Stability against breakup of a trion on a neutral donor with hole mass 1 and electron masses 5, 2 and 2 in a plane

Five point charges move in a continuous plane, with H = Σ pᵢ²/2mᵢ + Σᵢ<ⱼ qᵢqⱼ/rᵢⱼ and ħ = 1. Particles 1 to 5 have charges +1, −1, −1, −1, +1 and masses ∞, 5, 2, 2, 1. E is the bottom of the spectrum, with identical particles symmetric in space. Labels such as 12 name groups of particles. Is there a bound state, and by how much?

All bounds are rounded outwards (lower ones down, upper ones up). Percentages come from the printed numbers and, except the first trial function's, are rounded down.

By the HVZ theorem the continuum starts at the lowest breakup into two fragments. A trial energy proves binding only against lower bounds on those. A fragment with no attraction counts as 0, and a pair with attraction −g/r and ν = 1/mᵢ + 1/mⱼ has −2g²/ν. Triples are bounded below by a verified local energy (Barta) or by their pairs, and quadruples by a splitting into triples. Upper bounds come from Gaussians or from their own breakups. Rounded outwards:
12: g = 1, ν = 0.2, energy −10
13, 14: g = 1, ν = 0.5, energy −4
25: g = 1, ν = 1.2, energy [−1.6667, −1.6666]
35, 45: g = 1, ν = 1.5, energy [−1.3334, −1.3333]
123, 124: [−10.0179, −10.0000], not shown to be below its pair 12
125: [−10.0198, −10.0000], not shown to be below its pair 12
134: [−4.5151, −4.4804], at least 12% below its pair 13
135, 145: [−4.0089, −4.0000], not shown to be below its pair 13
235, 245: [−1.7806, −1.7654], at least 5.9% below its pair 25
345: [−1.5287, −1.5181], at least 13% below its pair 35
1234: [−10.0329, −10.0000]
1235, 1245: [−11.7157, −11.3353]
1345: [−6.7469, −5.9162]
2345: [−2.2346, −1.7654]

The breakups, up to symmetry, are:
fragments | their charges | energy
345 + 12 | −1, 0 | [−11.5287, −11.5181]
1235 + 4 | 0, −1 | [−11.7157, −11.3353]
123 + 45 | −1, 0 | [−11.3513, −11.3333]
125 + 34 | +1, −2 | [−10.0198, −10.0000]
1234 + 5 | −2, +1 | [−10.0329, −10.0000]
134 + 25 | −1, 0 | [−6.1818, −6.1470]
1345 + 2 | 0, −1 | [−6.7469, −5.9162]
235 + 14 | −1, 0 | [−5.7806, −5.7654]
135 + 24 | +1, −2 | [−4.0089, −4.0000]
2345 + 1 | −2, +1 | [−2.2346, −1.7654]
234 + 15 | −3, +2 | 0
The threshold is in [−11.7157, −11.5181].

A first trial function is exp(−Σ aᵢⱼrᵢⱼ²), with a₁₂ = 39, a₁₃ = a₁₄ = 0.042, a₂₅ = 0.0089, a₃₅ = a₄₅ = 0.28 and the rest zero. Its kinetic energy is Σaν ≈ (39 × 0.2 + 2 × 0.042 × 0.5 + 0.0089 × 1.2 + 2 × 0.28 × 1.5) ≈ 8.69. Each ⟨1/r⟩ is √(2π/Ω), where Ω is the pair's resistance in a network of conductances aᵢⱼ: Ω₁₂ = 0.02564, Ω₁₃ = Ω₁₄ = 12.33, Ω₁₅ = 12.20, Ω₂₃ = Ω₂₄ = 12.35, Ω₂₅ = 12.22, Ω₃₄ = 6.211, Ω₃₅ = Ω₄₅ = 3.313. The potential energy is −15.65 − 2 × 0.7139 + 0.7176 + 2 × 0.7133 − 0.7171 + 1.006 − 2 × 1.377 ≈ −17.40. The total, about −8.71, is 26% short of −11.7157.

Sums of such Gaussians, symmetrized and with every aᵢⱼ locally optimized as a random search adds terms, under a growing cap on their widths, give in ball arithmetic the upper bounds U. Margins are relative, and rounded down.
Gaussians | U | margin below −11.7157 | below −11.5181 (no proof) | seconds
1 | −9.00 | −23.2% | −21.9% | 0.05
4 | −11.21 | −4.32% | −2.68% | 0.2
12 | −11.47 | −2.10% | −0.418% | 0.9
35 | −11.5135 | −1.73% | −0.0400% | 2.1
100 | −11.5454 | −1.46% | 0.237% | 5.6
300 | −11.5513 | −1.41% | 0.288% | 33

The best U is 0.033 below the fragments' own upper bound, but two upper bounds prove nothing. Binding stays unproved until 1235 + 4 can be shown to lie above −11.5513. A separate splitting of H into triples gives E ≥ −13.455, so the binding energy is at most 1.94.

In the last trial state (⟨1/r⟩ is rounded so as to raise the energy, and ⟨r⟩ is uncertified):
pairs | qᵢqⱼ | ⟨1/r⟩ | ⟨r⟩ | ⟨r⟩ of the pair alone
12 | −1 | 19.799 | 0.102 | 0.100
13, 14 | −1 | 1.2723 | 1.58 | 0.250
15 | +1 | 1.1727 | 1.53 | –
23, 24 | +1 | 1.1733 | 1.59 | –
25 | −1 | 1.2029 | 1.53 | 0.600
34 | +1 | 0.87181 | 1.67 | –
35, 45 | −1 | 1.9732 | 1.13 | 0.750